An exciton in a dielectric quantum well

Both carriers lie in the midplane of a slab of width L = 0.5, with 4 times its surroundings' permittivity, so v = 1/r + 2Σ 0.6ⁿ/√(r² + 0.25n²) over n ≥ 1. In excitonic units the relative motion in the continuum plane has H = −½∇² + V, with V = −v. Enclose E, the second level with angular momentum m = 2.

Bounds are rounded outwards (lower ones down, upper ones up), and coefficients so as to lower each tangent and raise the parabola. Gaps and percentages come from the printed numbers.

On radial functions, with measure r dr, H = −½(d²/dr² + (1/r)d/dr) + 2/r² + V. Near 0, v ≈ 1/r + 3.665, and far out v ≈ 4/r − 3.75/r³. Since V ≥ −4/r, the Coulomb level with one node, n = 7/2, gives E ≥ −4²/(2·3.5²) = −32/49. V is convex in 1/r, so it lies above its tangent at r = 3.5, −0.091 − 3.473/r. Hence E ≥ −0.091 − 3.473²/(2·3.5²) ≥ −0.584. V is concave in r², so it lies below the parabola −0.869 + 0.006318r² that touches at r = 6.7. Its frequency is ω = √0.012636, so E ≤ −0.869 + 5ω ≤ −0.306.

Some values, each from the unrounded v:
r | r·v | V | tangent | parabola
0.2 | 1.70 | −8.48 | −17.5 | −0.869
0.5 | 2.43 | −4.87 | −7.04 | −0.867
1 | 3.06 | −3.06 | −3.56 | −0.863
3 | 3.74 | −1.25 | −1.25 | −0.812
4 | 3.83 | −0.957 | −0.959 | −0.768
5 | 3.88 | −0.776 | −0.786 | −0.711
8 | 3.95 | −0.493 | −0.525 | −0.465
10 | 3.97 | −0.397 | −0.438 | −0.237
30 | 4.00 | −0.133 | −0.207 | 4.82

Temple's E ≥ ⟨H⟩ − variance/(ρ − ⟨H⟩) needs a floor ρ under all but two levels of m = 2. The tangent at r = 5.5, with n = 9/2, gives −0.0315 − 3.726²/(2·4.5²) ≥ −0.3743. That is used as ρ.

Lehmann's and Ritz's bounds from r² (1 + (α − 0.4)r)exp(−αr), with a geometric sequence of α chosen afresh in each row. The moments (uncertified) are Ritz's, and the variance is that of the mixture with the highest Temple bound. Gaps are relative to the binding at the best upper bound.
functions | first α | ratio | ⟨r⟩ | ⟨v⟩ | variance | lower | upper | gap/binding | seconds, given the α
2 | 1 | 1.3 | 4.89 | 0.990 | 1.2e-4 | −0.53198 | −0.53122 | 0.0014 | 0.01
3 | 1 | 1.2 | 5.01 | 0.961 | 2.7e-5 | −0.53175 | −0.53161 | 2.6e-4 | 0.01
4 | 1 | 1.2 | 5.03 | 0.959 | 5.4e-6 | −0.531674 | −0.531643 | 5.8e-5 | 0.02
6 | 1 | 1.2 | 5.03 | 0.959 | 1.6e-6 | −0.5316520 | −0.5316436 | 1.6e-5 | 0.02
9 | 1 | 1.2 | 5.03 | 0.959 | 2.0e-9 | −0.531643845 | −0.531643833 | 2.3e-8 | 0.02

So −0.531643845 ≤ E ≤ −0.531643833. Half of the variance comes from r < 3.7 with two functions, and from r < 1.3 with 9. Relative to the binding energy, the earlier lower bounds fall short of the best upper one by 23% (Coulomb) and 9.8% (tangent).

Some low levels:
m, level | tangent | parabola | lower | upper
0, 1 | −5.42 | −2.946 | −4.99865 | −4.99864
1, 1 | −1.936 | −1.356 | −1.77298 | −1.77297
0, 2 | −1.936 | −0.75 | −1.49484 | −1.49482
2, 1 | −0.994 | −0.75 | −0.94759 | −0.94758
1, 2 | −0.994 | −0.461 | −0.83806 | −0.83805
0, 3 | −0.994 | −0.306 | −0.73774 | −0.73772
So 2p lies at least 0.278 below 2s, with which 1/r makes it degenerate. The first two s levels' upper bounds give binding energies in the ratio 3.3, against 9 for 1/r.